Relaxation rate of a facilitated spin chain with additive rates

In equilibrium the sites of an infinite chain independently hold 0 or 1, with probabilities 1/2 and 1/2. Site i is redrawn at a rate equal to the number of the sets {i − 1} and {i + 1, i + 2} that hold only 1's. Bound the generator's gap Δ.

All bounds are rounded outwards (lower ones down, upper ones up). The percentage width comes from the printed bounds.

Minus the generator is H = Σhᵢ, where hᵢ = g(1 − average over site i), and the rate g depends on the context, which is written with a dot for that site. A site with 11 on its right is always mobile, so that string can spread to free any site, and only constants are invariant.

On 2 free sites (in parentheses) between fixed ones, the nonzero blocks of H are
0(00,01,10,11)11 (and 1 more with this spectrum): [[1,−1,0,0], [−1,2,0,−1], [0,0,2,−2], [0,−1,−2,3]]/2, characteristic polynomial x(4x³ − 16x² + 17x − 4), eigenvalues 0, 0.329, 1.26, 2.41
0(01,10,11)10: [[1,0,−1], [0,1,−1], [−1,−1,2]]/2, eigenvalues 0, 1/2, 3/2
0(10,11)00 (and 1 more with this spectrum): [[1,−1], [−1,1]]/2, eigenvalues 0, 1
1(00,01,10,11)00 (and 1 more with this spectrum): [[1,0,−1,0], [0,1,0,−1], [−1,0,2,−1], [0,−1,−1,2]]/2, characteristic polynomial x(x − 1)(2x² − 4x + 1), eigenvalues 0, (2 − √2)/2, 1, (2 + √2)/2
1(00,01,10,11)11: [[2,−1,−1,0], [−1,3,0,−2], [−1,0,3,−2], [0,−2,−2,4]]/2, characteristic polynomial x(2x − 3)(2x² − 9x + 8), eigenvalues 0, (9 − √17)/4, 3/2, (9 + √17)/4

On 3 free sites, the slowest blocks of H are
0(000,001,010,011,100,101,110,111)11: [[1,−1,0,0,0,0,0,0], [−1,2,0,−1,0,0,0,0], [0,0,2,−2,0,0,0,0], [0,−1,−2,4,0,0,0,−1], [0,0,0,0,2,−1,−1,0], [0,0,0,0,−1,3,0,−2], [0,0,0,0,−1,0,3,−2], [0,0,0,−1,0,−2,−2,5]]/2, characteristic polynomial x(2x − 3)(16x⁶ − 152x⁵ + 528x⁴ − 836x³ + 614x² − 183x + 16), eigenvalues 0, 0.146, 0.418, 1.26, 1.32, …
1(000,001,010,011,100,101,110,111)00 (and 1 more with this spectrum): [[1,0,0,0,−1,0,0,0], [0,1,0,0,0,−1,0,0], [0,0,2,−1,0,0,−1,0], [0,0,−1,3,0,0,0,−2], [−1,0,0,0,2,0,−1,0], [0,−1,0,0,0,2,0,−1], [0,0,−1,0,−1,0,3,−1], [0,0,0,−2,0,−1,−1,4]]/2, characteristic polynomial x(x − 1)(16x⁶ − 128x⁵ + 380x⁴ − 524x³ + 337x² − 87x + 7), eigenvalues 0, 0.147, 0.314, 1, 1.13, …

Upper bounds. A test function Σₓe^(ikx)uₓ gives Δ ≤ f/S, its Dirichlet form over its variance, per site. Below, [w] is 1 where the string w occurs and 0 elsewhere. For u = [000000] at k = 0, f sums probability × rate × |change|² over one direction of each move that contributes: 00000(1→0)11 1/256 × 1/2 × 1; 1(1→0)00000 1/128 × 1/2 × 1. S is the Fourier sum of the covariances at all distances. The best few distinct bounds from each length of string, with k the best multiple of π/2 or π/3 for each u:
u | mean | covariance at distance 0, 1, … | k | S | f | Δ ≤
[0] | 1/2 | 1/4 | 0 | 1/4 | 3/16 | 3/4
[00] | 1/4 | 3/16, 1/16 | 0 | 5/16 | 3/32 | 3/10
[01] | 1/4 | 3/16, −1/16 | π | 5/16 | 7/32 | 7/10
[000] | 1/8 | 7/64, 3/64, 1/64 | 0 | 15/64 | 3/64 | 1/5
[001] | 1/8 | 7/64, −1/64, −1/64 | π/2 | 9/64 | 5/64 | 5/9
[0000] | 1/16 | 15/256, 7/256, 3/256, 1/256 | 0 | 37/256 | 3/128 | 6/37
[00000] | 1/32 | 31/1024, 15/1024, 7/1024, 3/1024, … | 0 | 83/1024 | 3/256 | 12/83
[000000] | 1/64 | 63/4096, 31/4096, 15/4096, 7/4096, … | 0 | 177/4096 | 3/512 | 8/59
Optimizing u on 2, 3, 7, 9 sites (2, 4, 64, 256 parameters, 0.5 s) gives Δ ≤ 0.287, 0.186, 0.0875, 0.0758 at k = 0.

Lower bounds. Let εₘ be the least nonzero level of m consecutive terms with the worst fixed boundary. Terms more than 2 apart commute, so their products are ≥ 0, and ‖h‖ ≤ 2. Squaring the block and adding its translates, as Knabe did, then gives Δ ≥ (mεₘ − 2² × 2)/(m − 2), which no length below makes positive. More flexibly, a semidefinite program makes Σᵢⱼhᵢhⱼ/(m − |i − j|) − γΣhᵢ/m + Y⊗1 − 1⊗Y ≥ 0 on the block, where Y acts on the excited states of m − 1 terms, within each class of strings that they connect. Over all translates Y cancels and only distant products are missing, so H² ≥ γH and Δ ≥ γ.
m | largest matrix | εₘ ≥ | that boundary | unknowns in Y | γ | seconds
3 | 8 | 0.1459 | 0…11 | 35 | fails (≈ −0.32) | 0.03
4 | 16 | 0.0871 | 0…11 | 191 | fails (≈ −0.0051) | 0.05
5 | 32 | 0.0620 | 0…11 | 887 | 0.0173 | 0.5
6 | 64 | 0.0489 | 0…11 | 3815 | 0.0182 | 14
7 | 128 | 0.0410 | 0…11 | – | not run | 0.09
8 | 256 | 0.0359 | 0…11 | – | not run | 0.4

What mattered at m = 5. Each version of that inequality is limited by a worst block state (uncertified), whose products at distance 0, 1, … add up to about the best γ, in units of its energy. With Y = 0 it has 28, 30, 30, 7, 5% of its energy on successive terms, whereas Y forces equal shares.
version | % of its energy in the leading contexts | products by distance | γ
Y = 0 | 0·11: 76, 1·11: 11, 1·01: 6, 1·00: 4, the rest: 3 | 1.109, −0.463, −1.086, 0.070, 0.004 | none
no products beyond distance 2 | 0·11: 65, 1·00: 13, 1·10: 10, 1·11: 7, the rest: 5 | 1.066, −0.643, −0.539 | none
full | 0·11: 86, 1·00: 6, 1·01: 3, 1·10: 3, the rest: 2 | 1.0255, −0.6471, −0.4244, 0.0600, 0.0034 | 0.0173

So 0.0182 ≤ Δ ≤ 0.0758, a width of 76% of the upper bound.